Temple's inequality by Wick ordering in two dimensions

(a) A particle in two dimensions has H = −∇² + V with V = x⁴/5 + x²y²/5 + y⁴/5 + x² (ħ²/2m = 1). E₀ is its lowest energy. Enclose E₀ from the mean and variance of H in a Gaussian.
(b) As in (a), with V = x⁴/5 + x²y²/5 + y⁴/4 + x².

Bounds are rounded outwards (lower ones down, upper ones up), and energy variances are rounded up. Gaps and percentages come from the rounded numbers as printed.

(a) The ground state is unchanged by every reversal of coordinates that keeps V; let E₁ be the next such level. With V₀ = x² + y²,
  V − V₀ = (1/5)(x² + y²/2 − 5/4)² + (3/20)(y² − 5/2)² + x²/2 − 5/4
V₀'s first such excited state is the one that grows as x² times its Gaussian, at 1 + 1 + 2 + 2 = 6, so E₁ ≥ 6 − 5/4 = 19/4 = ρ. If E₁ ≥ ρ, then (H − E₀)(H − ρ) ≥ 0, so a state of mean energy η < ρ and variance σ² gives Temple's bounds η − σ²/(ρ − η) ≤ E₀ ≤ η.

If a Gaussian φ² gives x the variance α, the Wick powers :x²: = x² − α, :x³: = x³ − 3αx and :x⁴: = x⁴ − 6αx² + 3α² are orthogonal, with ⟨(:xⁿ:)²⟩ = n!αⁿ. Mixed powers are their products. In them, the constant term of Hφ/φ is η and the rest gives σ².

Take φ = e^(−x²/2 − y²/2), with variances (1/2, 1/2). Then
  Hφ/φ = x⁴/5 + x²y²/5 + y⁴/5 − y² + 2
    = (1/5):x⁴: + (1/5):x²y²: + (1/5):y⁴: + (7/10):x²: − (3/10):y²: + 37/20
  σ² = (1/5)²(3/2) + (1/5)²(1/4) + (1/5)²(3/2) + (7/10)²(1/2) + (3/10)²(1/2) ≤ 0.42
with 58% of that from :x²:. So η = 37/20 and E₀ ≥ 37/20 − 0.42/(19/4 − 37/20) = 989/580 > 1.705.

Take φ = e^(−5x²/8 − y²/2), with variances (2/5, 1/2). Then
  Hφ/φ = x⁴/5 + x²y²/5 + y⁴/5 − 9x²/16 − y² + 9/4
    = (1/5):x⁴: + (1/5):x²y²: + (1/5):y⁴: + (7/400):x²: − (8/25):y²: + 1811/1000
  σ² = (1/5)²(384/625) + (1/5)²(4/25) + (1/5)²(3/2) + (7/400)²(8/25) + (8/25)²(1/2) ≤ 0.143
with 42% of that from :y⁴:. So η = 1811/1000 and E₀ ≥ 1811/1000 − 0.143/(19/4 − 1811/1000) > 1.762.

So 1.762 ≤ E₀ ≤ 1.811, a gap of 2.7% of the zero-point energy. Numerically (uncertified) E₀ ≈ 1.7867. On the same scale the lower bounds 1.705 and 1.762 miss it by 4.6% and 1.4%, and the upper bounds 1.850 and 1.811 by 3.5% and 1.4%.

(b) With V₀ = x² + y²,
  V − V₀ = (1/5)(x² + y²/2)² + (1/5)(y² − 5/2)² − 5/4
V₀'s first such excited state is the one that grows as x² times its Gaussian, at 1 + 1 + 2 + 2 = 6, so E₁ ≥ 6 − 5/4 = 19/4 = ρ.

Take φ = e^(−x²/2 − y²/2), with variances (1/2, 1/2). Then
  Hφ/φ = x⁴/5 + x²y²/5 + y⁴/4 − y² + 2
    = (1/5):x⁴: + (1/5):x²y²: + (1/4):y⁴: + (7/10):x²: − (3/20):y²: + 151/80
  σ² = (1/5)²(3/2) + (1/5)²(1/4) + (1/4)²(3/2) + (7/10)²(1/2) + (3/20)²(1/2) ≤ 0.42
with 58% of that from :x²:. So η = 151/80 and E₀ ≥ 151/80 − 0.42/(19/4 − 151/80) = 31891/18320 > 1.740.

Take φ = e^(−2x²/3 − y²/2), with variances (3/8, 1/2). Then
  Hφ/φ = x⁴/5 + x²y²/5 + y⁴/4 − 7x²/9 − y² + 7/3
    = (1/5):x⁴: + (1/5):x²y²: + (1/4):y⁴: − (41/180):x²: − (7/40):y²: + 1777/960
  σ² = (1/5)²(243/512) + (1/5)²(9/64) + (1/4)²(3/2) + (41/180)²(9/32) + (7/40)²(1/2) ≤ 0.149
with 63% of that from :y⁴:. So η = 1777/960 and E₀ ≥ 1777/960 − 0.149/(19/4 − 1777/960) > 1.799.

So 1.799 ≤ E₀ ≤ 1.852, a gap of 2.9% of the zero-point energy. Numerically (uncertified) E₀ ≈ 1.8314. On the same scale the lower bounds 1.740 and 1.799 miss it by 5.0% and 1.8%, and the upper bounds 1.888 and 1.852 by 3.1% and 1.1%.